Bose–Bose mixture on the maple-leaf lattice at filling 1/2 + 1/2

Each site of the infinite maple-leaf lattice (the 3.3.3.3.6 tiling, whose bonds form disjoint hexagons, disjoint triangles and dimers) holds any number of bosons a and b, with n = n_a + n_b. A site has 2 hexagon bonds, 2 triangle bonds and 1 dimer bond.
H = −Σ_hexagon K_ij − 2 Σ_triangle K_ij − ¼ Σ_dimer K_ij + Σ u_i, with K_ij = a_i†a_j + b_i†b_j + h.c. and u = 10n_a(n_a − 1) + 10n_b(n_b − 1) − 10n_a n_b.
Bound e, the lowest energy per site at mean density ⟨n_a⟩ = 1/2 and ⟨n_b⟩ = 1/2.

Bounds and percentage ranges are rounded outwards (lower ends down, upper ends up). Gaps and other percentages come from the printed numbers.

Anderson's bound writes H as a sum of overlapping cluster Hamiltonians h, each at least its lowest level. A chemical potential handles the density: replacing u by v = u + 7n shifts e by 7. Each h conserves N = Σ n, so small N can be diagonalized (levels at or near the minimum are rounded down, to certified floors). For the tail of large N, h is bounded by a sum of one-site floors, since ±K_ij ≤ n_i + n_j, and minimizing over the composition gives u ≥ (5/2)n² − 10n.
A hexagon bond has h = −K₁₂ + 0.16(v₁ + v₂). On |a, b⟩, |ab, 0⟩ (symmetrized) it is [2.24, −2; −2, 0.64]. For N = 0…6 the lowest levels, with their (N_a, N_b), are 0, 0.12 (1, 0), −0.7141 (1, 1), −0.283 (2, 1), −0.693 (2, 2), 0.61 (3, 2), 1.091 (3, 3). For whole n the floor is 0.4n² − 1.48n ≥ n − 3.84 on each end, so h ≥ N − 7.68, which is at least −0.68 from N = 7 on.
A triangle bond has 2 times the h of a hexagon bond.
A dimer bond has 1/4 times the h of a hexagon bond.
So e ≥ −7 − 0.7141 − 1.4282 + 1/2 × (−0.1786) ≥ −9.232.

Trial states bound e from above. The best Gutzwiller product of one-site states that was found has probabilities P(0), P(1), … ≈ 0.365, 0.313, 0.282, 0.037, 0.003, <0.001, … with |⟨a⟩| = 0.61 and |⟨b⟩| = 0.61. From its unrounded amplitudes, on-site energy −2.511 and hopping −4.63 give e ≤ −7.141. Products of clusters of 2 sites, holding 1/6 of the hexagon bonds and 1/3 of the triangle bonds, give −7.201.

In the table, a cluster's bonds first have equal weights within a class, each with its share of its ends. Then each u, n_a, n_b and bond gets its own weight. The chemical potential is optimized for every entry. Sectors up to the listed N (lower for a row's smaller clusters) are certified one by one, on symmetric states, which hold the lowest level by Perron–Frobenius. Gaps from the reweighted bounds to −7.201 are relative to T = 4.64, the size of the hopping energy in the cluster product.
clusters | sites | N ≤ | states in the largest sector | e ≥ (equal) | e ≥ (reweighted) | gap | seconds
bonds | 2, 2, 2 | 18 | 50 | −9.232 | −9.232 | 44% | 2
pairs of adjacent bonds of one class + dimer bonds | 3, 3, 2 | 11 | 300 | −8.411 | −8.377 | 25% | 3
triangles | 3, 3 | 11 | 588 | −8.365 | −8.328 | 24% | 3

Once averaged over the lattice's symmetries, a state has the same ⟨n⟩, ⟨u⟩ and ⟨K⟩ throughout each class, and reweighting exploits that. The optimum of the equally weighted triangles has these uncertified averages:
part | averages | its best share of the class's u or K
α: 1 site of degree 2 | ⟨n⟩ = 0.84, ⟨u⟩ = −2.75 | 0.15
β: 1 site of degree 2 | ⟨n⟩ = 0.90, ⟨u⟩ = −3.00 | 0.38
γ: 1 site of degree 2 | ⟨n⟩ = 0.26, ⟨u⟩ = −0.57 | 0.12
1 hexagon bond α–β | ⟨K⟩ = 1.57 | 1.00
1 dimer bond α–γ | ⟨K⟩ = 0.82 | 1.00
1 triangle bond β–γ | ⟨K⟩ = 0.88 | 0.45
δ: 3 sites of degree 2 | ⟨n⟩ = 1.27, ⟨u⟩ = −3.89 | 0.35
3 triangle bonds δ–δ | ⟨K⟩ = 2.08 | 0.55
After reweighting, ⟨u⟩ = −3.07 on sites, ⟨K⟩ = 1.70 on hexagon bonds, ⟨K⟩ = 1.64 on dimer bonds and ⟨K⟩ = 1.68 on triangle bonds. Leaving the weights of n, of u or of the bonds unoptimized gives −8.349, −8.345 or −8.340. With all weights free, also making equivalent sites agree on every P(n) up to n = 4 gives −8.319. Thus −8.319 ≤ e ≤ −7.201, and the Gutzwiller bound is too high by 1.2% to 26% of T.

With the hopping scaled by s, using reweighted triangles:
s | e ≥ | Gutzwiller e ≤
1/4 | −5.243 | −4.999
1/2 | −5.986 | −5.226
3/4 | −7.069 | −6.059
5/4 | −9.680 | −8.351
3/2 | −11.087 | −9.639
2 | −13.994 | −12.359
As e is concave in s, the true hopping energy at s = 1 is at least (−13.994 + 7.201)/1 = −6.793 and at most (−7.201 + 5.243)/0.75 < −2.610.